Extended Bose–Hubbard model on the stacked honeycomb lattice at filling 1/2

Each site of the infinite stacked honeycomb lattice (honeycomb layers directly above one another) holds any number of bosons, n = b†b. A site has 3 in-plane bonds and 2 interlayer bonds.
H = −Σ_in-plane K_ij − ¼ Σ_interlayer K_ij + 3 Σ_in-plane n_i n_j + ¾ Σ_interlayer n_i n_j + Σ u_i, with K_ij = b_i†b_j + h.c. and u = 5n(n − 1).
Bound e, the lowest energy per site at mean density ⟨n⟩ = 1/2.

Bounds and percentage ranges are rounded outwards (lower ends down, upper ends up). Gaps and other percentages come from the printed numbers.

Anderson's bound writes H as a sum of overlapping cluster Hamiltonians h, each at least its lowest level. Single bonds need no chemical potential here. Each h conserves N = Σ n, so small N can be diagonalized (levels at or near the minimum are rounded down, to certified floors). For the tail of large N, h is bounded by a sum of one-site floors, since ±K_ij ≤ n_i + n_j, and n_i n_j ≥ 0.
An in-plane bond has h = −K₁₂ + 3n₁n₂ + (2/7)(u₁ + u₂). On |1, 1⟩, |2, 0⟩ (symmetrized) it is [3, −2; −2, 20/7]. For N = 0…2 the lowest levels are 0, −1.0001, 0.927. For whole n the floor is (10/7)n² − (17/7)n ≥ 2n − 22/7 on each end, so h ≥ 2N − 44/7, which is at least −0.2858 from N = 3 on.
An interlayer bond has 1/4 times the h of an in-plane bond.
So e ≥ 3/2 × (−1.0001) − 0.2501 ≥ −1.751.

For the star of bonds around a site, let h be 0.63u − 1.64n at the centre, plus the mean of 0.32u − 1.36n − 1.5K + 4.5n n_centre over its 3 in-plane neighbours, plus the mean of 0.05u − 0.31n − 0.25K + 0.75n n_centre over its 2 interlayer neighbours. For N = 0…5 the lowest levels are 0, −2.109, −2.1176, −2.108, −2.106, −2.116, and none is below −1.993 from there to N = 18. For whole n the floor is 3.15n² − 6.54n ≥ n − 4.39 on the centre, (8/15)n² − (223/150)n ≥ n − 2.84 on each of 3 tips and 0.125n² − 0.405n ≥ n − 3.93 on each of 2 tips, so h ≥ N − 20.77, which is at least −1.77 from N = 19 on. The stars add up to H with u replaced by u − 3.31n, so e ≥ 1.655 − 2.1176 ≥ −0.463.

Trial states bound e from above. The best Gutzwiller product of one-site states that was found has probabilities P(0), P(1), … ≈ 0.994, 0.006, <0.001, … with |⟨b⟩| = 0.08 on 2 of 4 sites, and 0.009, 0.988, 0.003, <0.001, … with |⟨b⟩| = 0.17 on 2 of 4 sites. From its unrounded amplitudes, on-site energy 0.014472, neighbours' interaction 0.02983 and hopping −0.044386 give e ≤ −0.00008. Products of clusters of 2 sites, holding 1/3 of the in-plane bonds, give −0.067. Those of 4 sites, holding 1/2 of the in-plane bonds, give −0.102.

In the table, a cluster's bonds first have equal weights within a class, each with its share of its ends. Then each u, n, K_ij and n_i n_j gets its own weight. The chemical potential is optimized for every entry. Sectors up to the listed N are certified one by one, on symmetric states, which hold the lowest level by Perron–Frobenius. A double star is a bond and every bond that touches it. An asterisk means that the tail's floor is reached, so a higher N could do better. Gaps from the reweighted bounds to −0.102 are relative to T = 0.363, the size of the hopping energy in the cluster product.
clusters | sites | N ≤ | states in the largest sector | e ≥ (equal) | e ≥ (reweighted) | gap | seconds
bonds | 2, 2 | 24 | 13 | −1.751 | −1.751 | 454% | 0.1
4-rings | 4 | 6 | 24 | −1.353 | −1.353 | 345% | 0.03
stars | 6 | 18 | 4330 | −0.513 | −0.462 | 99% | 2
two 4-rings on one bond | 6, 6 | 13 | 2184 | −0.999 | −0.704 | 166% | 3
double stars | 10, 10 | 14 | 58690 | −1.307* | −0.657* | 153% | 35

Once averaged over the lattice's symmetries, a state has the same ⟨n⟩, ⟨u⟩ and ⟨K⟩ throughout each class, and reweighting exploits that. The optimum of the equally weighted stars has these uncertified averages:
part | averages | its best share of the class's u or K
α: 1 site of degree 5 | ⟨n⟩ = 0.68, ⟨u⟩ = 0.53 | 0.62
β: 3 sites of degree 1 | ⟨n⟩ = 0.35, ⟨u⟩ = 0.09 | 0.32
γ: 2 sites of degree 1 | ⟨n⟩ = 0.14, ⟨u⟩ = 0.01 | 0.06
3 in-plane bonds α–β | ⟨K⟩ = 0.90 | 1.00
2 interlayer bonds α–γ | ⟨K⟩ = 0.50 | 1.00
After reweighting, ⟨u⟩ = 0.19 on sites, ⟨K⟩ = 0.76 on in-plane bonds and ⟨K⟩ = 0.51 on interlayer bonds. Leaving the weights of n or of u unoptimized gives −0.468 or −0.472. With all weights free, also making equivalent sites agree on every P(n) up to n = 4 adds nothing visible. At the reweighted optimum (−0.462) the 6-site cluster has N = 2 and 5 with weights 0.67 and 0.33, and P(n) ≈ 0.519, 0.462, 0.019, <0.001, … on a site of degree 5, against 0.505, 0.490, 0.005, <0.001, … in the cluster product. Thus −0.462 ≤ e ≤ −0.102, and the Gutzwiller bound is too high by 28% to 128% of T.

With the hopping scaled by s, using reweighted stars:
s | e ≥ | Gutzwiller e ≤ | its largest |⟨b⟩|
1/4 | −0.026 | 0.001 | 0
1/2 | −0.105 | 0.001 | 0
3/4 | −0.240 | 0.001 | 0
5/4 | −0.841 | −0.229 | 0.65
3/2 | −1.241 | −0.609 | 0.66
2 | −2.062 | −1.399 | 0.68
As e is concave in s, the true hopping energy at s = 1 is at least (−2.062 + 0.102)/1 = −1.96 and at most (−0.102 + 0.026)/0.75 < −0.101.